Ground-state bootstrap of an anharmonic well in a magnetic field

A spinless particle of unit mass and charge moves in ℝ², with ħ = 1, in a uniform field B = 0.5 across the plane. H = ½(p − A)² + V, with A = ½B(−y, x) and
  V = 2x² + 0.1y⁴ − 0.1xy².
Bound the ground energy E₀ on both sides.

Bounds, including those on V and trial energies, are rounded outwards (lower ones down, upper ones up). Widths and growth factors come from the printed numbers.

Expanded,
  H = 0.5p_x² + 0.5p_y² − 0.25xp_y + 0.25yp_x + 0.1y⁴ − 0.1xy² + 2.03125x² + 0.03125y².
Means are averaged over the symmetry y → −y with complex conjugation. The equations of motion are
  i[H, x] = p_x + 0.25y
  i[H, y] = p_y − 0.25x
  i[H, p_x] = 0.25p_y + 0.1y² − 4.0625x
  i[H, p_y] = −0.25p_x − 0.4y³ + 0.2xy − 0.0625y
and stationarity gives
  O = y: ⟨p_y⟩ − 0.25⟨x⟩ = 0
  O = p_x: (20⟨p_y⟩ + 8⟨y²⟩ − 325⟨x⟩)/80 = 0
  O = xy: ⟨xp_y⟩ + ⟨yp_x⟩ − 0.25⟨x²⟩ + 0.25⟨y²⟩ = 0
  O = xp_x: (80⟨p_x²⟩ + 20⟨xp_y⟩ + 20⟨yp_x⟩ + 8⟨xy²⟩ − 325⟨x²⟩)/80 = 0
  O = yp_y: (80⟨p_y²⟩ − 20⟨xp_y⟩ − 20⟨yp_x⟩ − 32⟨y⁴⟩ + 16⟨xy²⟩ − 5⟨y²⟩)/80 = 0
No operator lowers the ground energy, so ⟨O†[H, O]⟩ ≥ 0:
  O = x − iy: −⟨xp_y⟩ + ⟨yp_x⟩ + 0.25⟨x²⟩ + 0.25⟨y²⟩ + 1 ≥ 0
  O = p_x + ip_y: (−20⟨p_x²⟩ − 20⟨p_y²⟩ − 32⟨y³p_x⟩ + 16⟨xyp_x⟩ − 8⟨y²p_y⟩ + 325⟨xp_y⟩ − 5⟨yp_x⟩ + 48⟨y²⟩ − 8⟨x⟩ + 165)/80 ≥ 0
  O = p_x − ip_y: (20⟨p_x²⟩ + 20⟨p_y²⟩ + 32⟨y³p_x⟩ − 16⟨xyp_x⟩ + 8⟨y²p_y⟩ − 325⟨xp_y⟩ + 5⟨yp_x⟩ + 48⟨y²⟩ − 8⟨x⟩ + 165)/80 ≥ 0
  O = p_x − ix: (−160⟨p_x²⟩ + 40⟨xp_y⟩ − 40⟨yp_x⟩ + 16⟨xy²⟩ − 650⟨x²⟩ + 405)/160 ≥ 0
  O = p_y − iy: (−160⟨p_y²⟩ + 40⟨xp_y⟩ − 40⟨yp_x⟩ − 64⟨y⁴⟩ + 32⟨xy²⟩ + 86⟨y²⟩ − 16⟨x⟩ + 85)/160 ≥ 0
Products of x and p are Weyl-ordered.

The lowest Landau level and V ≥ −0.001, which a sum of squares proves, give E₀ ≥ 0.249. With mixed moments, H equals 1.23 + v†Gv, where the positive pivots of G's Gaussian elimination show that it is a sum of squares:
  v = (p_y, ip_x, y², x, iy, 1), G = [0.5, −0.095, 0, −0.125, −0.307, 0; −0.095, 0.5, −0.0245, 1, 0.125, 0; 0, −0.0245, 0.1, −0.05, −0.0034, −0.0839; −0.125, 1, −0.05, 2.03125, 0.212, 0; −0.307, 0.125, −0.0034, 0.212, 0.19905, 0; 0, 0, −0.0839, 0, 0, 0.077], pivots ≈ 0.50, 0.48, 0.099, 0.022, 0.0013, 0.0057
So E₀ ≥ 1.23.

By themselves, squares O†O with O above weight 2 add nothing, since their leading terms can't cancel. They count in the rows that impose both ⟨O†O⟩ ≥ 0 and ⟨O†[H, O]⟩ ≥ 0. The weights are 1 for y and 2 for x and each momentum. The table has the least and greatest ⟨H⟩ that the constraints allow, for all O up to a weight, from exactly checked semidefinite duals. The width between them is relative to E₀ − min V ≈ 1.33.

constraints | free moments | lower | upper | width | seconds
squares only | 11 | 1.242 | none | — | 0.008
both, weight 2 | 5 | 1.242 | 1.48 | 0.18 | 0.02
both, weight 3 | 11 | 1.33026 | 1.3401 | 0.0074 | 0.03
both, weight 4 | 19 | 1.33121267 | 1.33121320 | 4.0×10⁻⁷ | 0.08

A trial state with 46 oscillator states a mode gives E₀ ≤ 1.33121296. With constraints left out at weight 3, each bound's distance from the opposite end of the best interval, [1.33121267, 1.33121296], grows by the factor in brackets:

restriction | lower | upper
momenta appear in no product | 1.3287 (×2.6) | 1.48 (×17)
no O above weight 2 mixes variables | 1.3294 (×1.9) | 1.358 (×3.0)
⟨O†[H, O]⟩ ≥ 0 only to weight 2, stationarity kept | 1.242 (×94) | 1.48 (×17)
⟨O†O⟩ only to weight 2 | 1.3295 (×1.8) | 1.357 (×2.9)

With ⟨H⟩ at most the trial state's energy, the constraints bound other means, beside uncertified values.

mean of | certified at weight 3 | an optimum with squares only
L = xp_y − yp_x | [0.0397, 0.0419] | 0.083
x² + y² | [0.8599, 0.8692] | 1.09
x | [0.01533, 0.01557] | 0.021
x² − y² | [−0.3762, −0.3668] | −0.60

The trial states (x + iy)ᵐ exp(−(x² + y²)/4v) have energies
  m = 0: 0.25/v + 2.0625v + 0.3v² ≤ 1.471 at v = 0.33
  m = 1: 0.5/v − 0.25 + 4.125v + 0.9v² ≤ 2.725 at v = 0.33
At B = 0, weight 3 and a trial state put the ground energy in [1.30821, 1.30916], so the diamagnetic shift is in [0.022052, 0.023003]. In other fields, at weight 3:

B | E₀ | ⟨xp_y − yp_x⟩
0.25 | [1.3137, 1.3234] | [0.0176, 0.0215]
0.75 | [1.357, 1.368] | [0.052, 0.066]
1 | [1.394, 1.405] | [0.070, 0.088]